Bottom of the lowest band, from local energies, in an oblique lattice with plane group p2

A particle in the infinite continuum has H = −∇² + V, where

V = −0.1 C₁ + 0.1 C₂
C₁ = cos x
C₂ = cos y

The coordinates are the phases bᵢ·r of the cell's reciprocal basis, so ∇² = ∂x² + 0.5∂x∂y + 1.5∂y², with energies in units of ħ²b₁²/2m. Reciprocal vectors G = (h, j) have integer entries, and |G|² = h² + 0.5hj + 1.5j². Bound the least energy E₀, which is measured from V's mean.

Bounds and percentage ranges are rounded outwards (lower limits down, upper ones up). Percentages come from the printed numbers.

Term by term, V ≥ v = −(0.1×1 + 0.1×1) = −0.2. To improve on E₀ ≥ −0.2, write H = (∇ + ∇S)†·(∇ + ∇S) + ε, with S real and periodic. Here ε = V + ∇²S − |∇S|² is the local energy of exp(−S). The first term is nonnegative and annihilates exp(−S), so min ε ≤ E₀ ≤ max ε (Barta).

Build S from C₁ and C₂. Each symmetrized wave C below has −∇²C = tC, so its coefficient in ∇Cᵢ·∇Cⱼ is that in CᵢCⱼ times (tᵢ + tⱼ − t)/2.

wave | t | size at most
C₁ | 1 | 1
C₂ | 1.5 | 1
C₃ = cos(x − y) | 2 | 1
C₄ = cos(x + y) | 3 | 1
C₅ = cos 2x | 4 | 1
C₆ = cos 2y | 6 | 1

C₁² = 1/2 + (1/2) C₅, so |∇C₁|² = 1/2 − (1/2) C₅
C₁C₂ = (1/2) C₃ + (1/2) C₄, so ∇C₁·∇C₂ = (1/8) C₃ − (1/8) C₄
C₂² = 1/2 + (1/2) C₆, so |∇C₂|² = 3/4 − (3/4) C₆

For S = s₁C₁ + s₂C₂, ε has mean −0.5 s₁² − 0.75 s₂², and its terms include C₁ times −0.1 − s₁ and C₂ times 0.1 − 1.5 s₂.

The coefficients −0.1 and 1/15 would make ∇²S cancel V. Tuned for a term-by-term estimate, S = −0.1 C₁ + 0.067 C₂ gives
ε = −0.00836675 − 0.0005 C₂ + 0.001675 C₃ − 0.001675 C₄ + 0.005 C₅ + 0.00336675 C₆.
The waves add up to at most 0.012217 in size, so E₀ ≥ −0.02059.

Tuned for the true minimum, S = −0.095 C₁ + 0.065 C₂ gives
ε = −0.00768125 − 0.005 C₁ + 0.0025 C₂ + 0.00154375 C₃ − 0.00154375 C₄ + 0.0045125 C₅ + 0.00316875 C₆.
At (π/2, 3π/2), ε ≈ −0.01845, and subdivision proves −0.01924 ≤ ε ≤ 0.0076 everywhere.

Since min ε is concave in S, it can be maximized numerically, and then proved by subdivision. The listed waves join S in order of their terms' sizes in the last ε above. The shortfall is measured from the upper end of −0.00830634 ≤ E₀ ≤ −0.00830633, which Ritz's method and a Schur complement give in 478 fully symmetric functions (the ground state is positive, so it has that symmetry).

waves in S | rounded coefficients of C₁, C₂ | E₀ ≥ | relative shortfall | time
C₁ and C₂ | −0.096, 0.065 | −0.01924 | 132% | 30 ms
+ C₅, C₆ | −0.099, 0.067 | −0.01045 | 26% | 46 ms
+ C₃, C₄ | −0.100, 0.067 | −0.00875 | 5.3% | 51 ms
+ 6 more from the previous row's ε | −0.100, 0.067 | −0.008329 | 0.27% | 62 ms
+ 12 more from the previous row's ε | −0.100, 0.067 | −0.00830671 | 0.0046% | 0.1 s

Add one wave to C₁ and C₂ and optimize again. C₃ with a rounded coefficient of 0.0015 gives E₀ ≥ −0.01621 (removing 28% of the shortfall), C₄ with −0.0010 gives −0.01622 (28%), C₅ with 0.0015 gives −0.01393 (49%) and C₆ with 0.00073 gives −0.01523 (37%).

Second-order perturbation theory gives −0.1²×(1/2)/1 − 0.1²×(1/2)/1.5 ≈ −0.00833333, which is provably too low, by 0.32% to 0.33% of |E₀|.